Weighted cluster bounds for the ionic Hubbard model on the edge-centred cubic lattice at n = 1

Spin-½ electrons move on an infinite three-dimensional lattice with sites A, B, C and D in each cell. Each cell's bonds, with the far end's cell offset in brackets, are A–B, A–C, A–D, B–A(1,0,0), C–A(0,1,0), D–A(0,0,1). Coordination numbers are 6 for A, and 2 for B, C and D.

  H = −Σ_bonds t T_ij + Σ_sites [(U/2) q_i² + ε q_i],

with T_ij = Σ_σ (c†_iσ c_jσ + h.c.) and q_i = n_i − 1. Here t = 1 and U = 8; ε = 2 on A; ε = −2 on B, C and D. There is n = 1 electron per site, and e is the ground-state energy per site. How well do clusters of 2 to 9 sites, and stars, bound e from below?

Bounds are rounded outwards (lower ones down, upper ones up), and levels are rounded down unless marked “about”. Unless stated otherwise, gaps and percentages come from the printed numbers.

Single bonds. Sharing each site's terms equally among its bonds writes H − μ Σ q_i, with μ = −4, as a sum of two-site operators h.
  6 per cell (1 = A, 2 = B): h = −T_12 + (2/3) q_1² + 2 q_2² + (q_1 + q_2). Its covalent and even ionic singlets form [[0, −2], [−2, 8/3]]. With N = 0 to 4 electrons the lowest levels are 2/3, 1/3 − (1/3)√13 ≥ −0.8686, 4/3 − (2/3)√13 ≥ −1.0704, 7/3 − (1/3)√13 ≥ 1.1314 and 14/3.
A cell has ⟨Σ q_i⟩ = 0, so e ≥ 6 × (−1.0704)/4 = −1.6056.

Stars. Give each site its own terms, with μ = −0.5, and half of each of its bonds. Its neighbours then enter through a single orbital 2, with hopping ½√(Σt²).
  A: Σt² = 6 × 1², so h = −√1.5 T_12 + 4 q_1² + 2.5 q_1, with lowest levels 1.5, 0.75 − 0.25√33 ≥ −0.6862, −1.4102, 3.25 − 0.25√193 ≥ −0.2232 and 6.5 for N = 0 to 4.
  B, C and D: Σt² = 2 × 1², so h = −√0.5 T_12 + 4 q_1² − 1.5 q_1, with lowest levels 5.5, 2.75 − 0.25√129 ≥ −0.0895, −0.5, 1.25 − 0.25√33 ≥ −0.1862 and 2.5 for N = 0 to 4.
So e ≥ [−1.4102 + 3 × (−0.5000)]/4 ≥ −0.7276.

Upper bounds come from trial states. Uncorrelated sites, filled at random so as to minimize just the on-site terms, have energy 0. A Hartree–Fock state (local spins up to 0.46, a net spin of 0.25 per site) gives e ≤ −0.4247. Separate rods holding 5/6 of the bonds, in matrix-product states of bond dimension 120, give e ≤ −0.4058. A gap is the distance from a lower bound to −0.4247, relative to the energy 0.4247 gained over the uncorrelated sites.

Anderson's clusters. Averaging a ground state over the lattice's symmetries keeps its energy and gives equivalent terms equal means. The equivalent sites are B ~ C ~ D. So if a cluster operator h has the same total coefficient, for each type of term, as one cell of H − μ Σ q_i, then 4e = ⟨h⟩, which is at least the lowest level λ of h over all sectors of particle number and Sᶻ. Each bound has its own best μ, and a cluster's means refer to a mixture of the lowest states of h with the right density. The table gives the lower bound on e when each total is shared equally, and when the shares are optimized. Sites are named by position, so B100 is site B of cell (1,0,0).
row | sites | shape | bonds | largest sector | equal weights | optimized | gap | seconds
(a) | A000 B000 C000 | path | 2 | 9 | −1.0857 | −1.0857 | 156% | <0.1
(b) | A000 B000 A100 | path | 2 | 9 | −0.9515 | −0.9515 | 124% | <0.1
(c) | A000 B000 C000 D000 | star | 3 | 36 | −0.9033 | −0.9033 | 113% | <0.1
(d) | A000 B000 C000 A010 | path | 3 | 36 | −1.0062 | −0.9032 | 113% | 0.2
(e) | B010 C100 A110 B110 C110 | star | 4 | 100 | −0.7523 | −0.7523 | 77% | <0.1
(f) | A000 B000 C000 A010 A100 | path | 4 | 100 | −0.8998 | −0.8508 | 100% | 0.2
(g) | B011 C101 D110 A111 B111 C111 | star | 5 | 400 | −0.6515 | −0.6515 | 53% | 0.2
(h) | A000 B000 C000 D000 A001 A010 | tree | 5 | 400 | −0.8993 | −0.7602 | 79% | 0.6
(i) | B011 C101 D110 A111 B111 C111 D111 | star | 6 | 1225 | −0.5792 | −0.5792 | 36% | 0.8
(j) | A000 B000 C000 A010 B010 A100 C100 A110 | 8-ring | 8 | 4900 | −0.7665 | −0.7665 | 80% | 2
(k) | A011 B011 C101 D110 A111 B111 C111 D111 | tree | 7 | 4900 | −0.7416 | −0.5595 | 32% | 5
(l) | A011 B011 C101 D110 A111 B111 C111 D111 A211 | tree | 8 | 15876 | −0.7758 | −0.5482 | 29% | 34
With equal weights (d), (h), (j), (k) and (l) each lose to some smaller cluster. Optimized, (k) with 8 sites beats every equal-weight row. At equal size, optimized (k) beats (j) despite having fewer bonds.

Number the sites as listed, from 1. Row (d) has bonds 12 13 34. Its optimized weights, at μ = −1.56, round to
  h = −1.07 T_12 − 2.87 T_13 − 2.06 T_34 + 3.11 q_1² + 0.89 q_4² + 1.38 q_2² + 10.62 q_3² + 2.61 q_1 + 0.95 q_4 + 0.35 q_2 − 1.67 q_3.
With 0, 1, 2, … electrons the lowest levels are about 13.76, 0.50, −2.60, −3.615, −3.612, −1.74, 0.51, 7.23, 18.24. The proved minimum gives e ≥ −3.6150/4 ≥ −0.9038. A separate certificate, not shown, has less rounded coefficients, and its own minimum over all particle numbers gives −0.9032.

Row (f) has bonds 12 13 25 34. Its optimized weights, at μ = −1, round to
  h = −3.91(T_12 + T_13)/2 − 2.09(T_25 + T_34)/2 + 3.12 q_1² + 0.88(q_4² + q_5²)/2 + 12(q_2² + q_3²)/2 + 2.6 q_1 + 0.4(q_4 + q_5)/2 − 3(q_2 + q_3)/2.
The levels are about 16.00, 7.42, −0.38, −2.56, −3.403, −3.403, −2.79, −1.64, 1.83, 8.00, 16.00. The proved minimum gives e ≥ −3.4030/4 ≥ −0.8508.

Row (h) has bonds 12 13 14 36 45. Its optimized weights, at μ = −1.1, round to
  h = −1.11 T_12 − 3.57(T_13 + T_14)/2 − 1.32(T_36 + T_45)/2 + 4.04 q_1² − 0.04(q_5² + q_6²)/2 + 1.23 q_2² + 10.77(q_3² + q_4²)/2 + 2.91 q_1 + 0.19(q_5 + q_6)/2 − 0.18 q_2 − 2.52(q_3 + q_4)/2.
The levels are about 15.60, 7.90, 1.00, −1.74, −2.88, −3.041, −3.040, −2.81, −2.50, −1.32, 2.01, 7.83, 16.40. The proved minimum gives e ≥ −3.0411/4 ≥ −0.7603. A separate certificate with less rounded coefficients gives −0.7602.

Row (k) has bonds 12 25 35 45 56 57 58. In its certificate, at μ = 0.59, h is the sum over rows of the coefficient times the average of the operators.
operators | equal share | mean at equal shares (uncertified) | optimized coefficient, rounded
T_ij, total −6:
  T_12 | 1/7 | 1.39 | −0.41
  T_25 | 1/7 | 0.49 | −1.37
  T_35, T_45, T_56, T_57, T_58 | 5/7 | 0.70 | −4.22
q_i² on A, total 4:
  q_1² | 1/2 | 0.19 | −0.09
  q_5² | 1/2 | 0.34 | 4.09
q_i² on B, C and D, total 12:
  q_2² | 1/6 | 0.22 | 5.3
  q_3², q_4², q_6², q_7², q_8² | 5/6 | 0.08 | 6.7
q_i on A, total 1.41:
  q_1 | 1/2 | −0.14 | 0.02
  q_5 | 1/2 | −0.19 | 1.39
q_i on B, C and D, total −7.77:
  q_2 | 1/6 | 0.14 | −2.09
  q_3, q_4, q_6, q_7, q_8 | 5/6 | 0.04 | −5.68
The levels are about 22.36, 14.53, 9.85, 6.72, 4.37, 2.01, −0.31, −2.234, −2.239, −2.237, −2.19, −2.09, −1.98, −1.87, −0.75, 3.04, 9.64. The proved minimum gives e ≥ −2.2389/4 ≥ −0.5598. A separate certificate with less rounded coefficients gives −0.5595. Equal weights let ⟨T_12⟩ exceed ⟨T_25⟩ by 0.90, and the optimum brings both to about 0.63.

Reweighting (k) gains 0.1821, or 57% of its gap at equal weights. By the unrounded bounds of separate runs, reweighting only q_i² gives 64% of that gain, only T_ij gives 30% and only q_i gives 15%. Reweighting all but q_i² gives 44%, all but T_ij gives 74% and all but q_i gives 89%.

The gap 0.1348 of (k) splits among the terms of H by the difference of their uncertified means:
term | coefficient per site | mean in the bound | in the best trial state | part of the gap
T_ij | −1.5 | 0.6331 | 0.5022 | 0.1964
q_i² on A | 1 | 0.2719 | 0.2330 | −0.0389
q_i² on B, C and D | 3 | 0.0908 | 0.0823 | −0.0255
q_i on A | 0.5 | −0.1540 | −0.1512 | 0.0014
q_i on B, C and D | −1.5 | 0.0513 | 0.0504 | 0.0014

Result: −0.5482 ≤ e ≤ −0.4247, a gap of 29%. The lower bound comes from row (l), by a separate certificate that is not shown.